Is there a gap in a qubit chain with the move 1000 ↔ 1101?

Each site of an infinite chain has the states |0⟩, |1⟩, and H = Σhᵢ, where hᵢ acts on 4 consecutive sites as 2P₁ + P₂, with orthogonal projectors on
P₁: |1000⟩ − 2|1101⟩
P₂: |0011⟩
Bound Δ, the infimum of the positive spectrum over all finite defects and domain walls between zero-energy states.

All bounds are rounded outwards (lower ones down, upper ones up). The factor after “at least” comes from the printed bounds, and is rounded down.

Up to period 3, the repeating patterns on which no term acts are 0, 1, 01 and 001.

Upper bounds. H maps a finite defect in such patterns only to other shapes and positions of it, and any positive level among these is at least Δ. A search of hundreds of defects for low levels gave these examples:
- …000 1 1010… and …000 1000 0101… form a closed class, which stays in place. On it 5H = [[13,−4], [−4,2]]. Here the lowest level is (15 − √185)/10 ≤ 0.1399.
- …111 011 1010…, …111 0001 1010…, …111 011000 0101… and …111 0001000 0101… form a closed class, which stays in place. On it 5H = [[16,−4,−4,0], [−4,15,0,−4], [−4,0,10,−4], [0,−4,−4,4]]. Here the lowest level is at most 0.1142, a root of 25x³ − 175x² + 300x − 32.
- …111 0100000 0101… belongs to a closed class of 16 shapes, which stays in place. Here there is 1 zero mode, and the next level is at most 0.02478.
- …000 101 000… reaches more than 1000 shapes. Keeping 3, 10, 40, 200, 1000 of them, always adding the narrowest neighbour (widths up to 9, 15, 21, 27, 33), and minimizing ⟨H²⟩/⟨H⟩, which ignores zero modes, gives Δ ≤ 0.276, 0.0916, 0.0307, 0.0153, 0.00892.

On 5 sites, h₁+h₂ splits the strings on which it acts into connected classes:
00011 (and 3 more with this spectrum): 1
01000 01101 (and 3 more with this spectrum): [[2,−4], [−4,8]]/5, eigenvalues 0, 2

On 7 sites, h₁+h₂+h₃+h₄ has these classes:
0000011 (and 20 more with this spectrum): 1
0001000 0001101 (and 3 more with this spectrum): [[2,−4], [−4,13]]/5, characteristic polynomial 5x² − 15x + 2, eigenvalues (15 − √185)/10, (15 + √185)/10
0011000 0011101: [[7,−4], [−4,13]]/5, eigenvalues 1, 3
0100000 0110100 (and 18 more with this spectrum): [[2,−4], [−4,8]]/5, eigenvalues 0, 2
0100011 0110111 (and 4 more with this spectrum): [[7,−4], [−4,8]]/5, characteristic polynomial 5x² − 15x + 8, eigenvalues (15 − √65)/10, (15 + √65)/10
1000000 1000101 1101000 1101101: [[2,0,−4,0], [0,2,0,−4], [−4,0,10,−4], [0,−4,−4,16]]/5, characteristic polynomial x(x − 2)(5x² − 20x + 4), eigenvalues 0, (10 − 4√5)/5, 2, (10 + 4√5)/5

Lower bounds. Let εₘ be the least nonzero level of m consecutive terms with open ends. Terms more than 3 apart commute, so their products are ≥ 0, and ‖h‖ ≤ 2. Squaring the block and adding its translates, as Knabe did, then gives Δ ≥ (mεₘ − 3² × 2)/(m − 3), which no length below makes positive. A semidefinite program also looks for a γ for which H² − γH splits into positive m-term pieces and positive distant products, so Δ ≥ γ.
m | largest matrix | εₘ ≥ | in the class of | unknowns in the program | γ | seconds
4 | 4 | 0.1398 | 0001000 | 26 | fails (≈ −1.6) | 0.04
5 | 4 | 0.1141 | 10001000 | 76 | fails (≈ −1.6) | 0.07
6 | 4 | 0.1141 | 010001000 | 200 | fails (≈ −1.6) | 0.1
7 | 8 | 0.0484 | 1000000000 | 497 | fails (≈ −0.21) | 0.4
8 | 8 | 0.0484 | 01000000000 | 1193 | fails (≈ −0.21) | 1
9 | 8 | 0.0443 | 100000000011 | 2786 | fails (≈ −0.21) | 8

So Δ ≤ 0.00892, and none of these lower bounds is positive. The level ε₉ exceeds Δ by a factor of at least 4.9.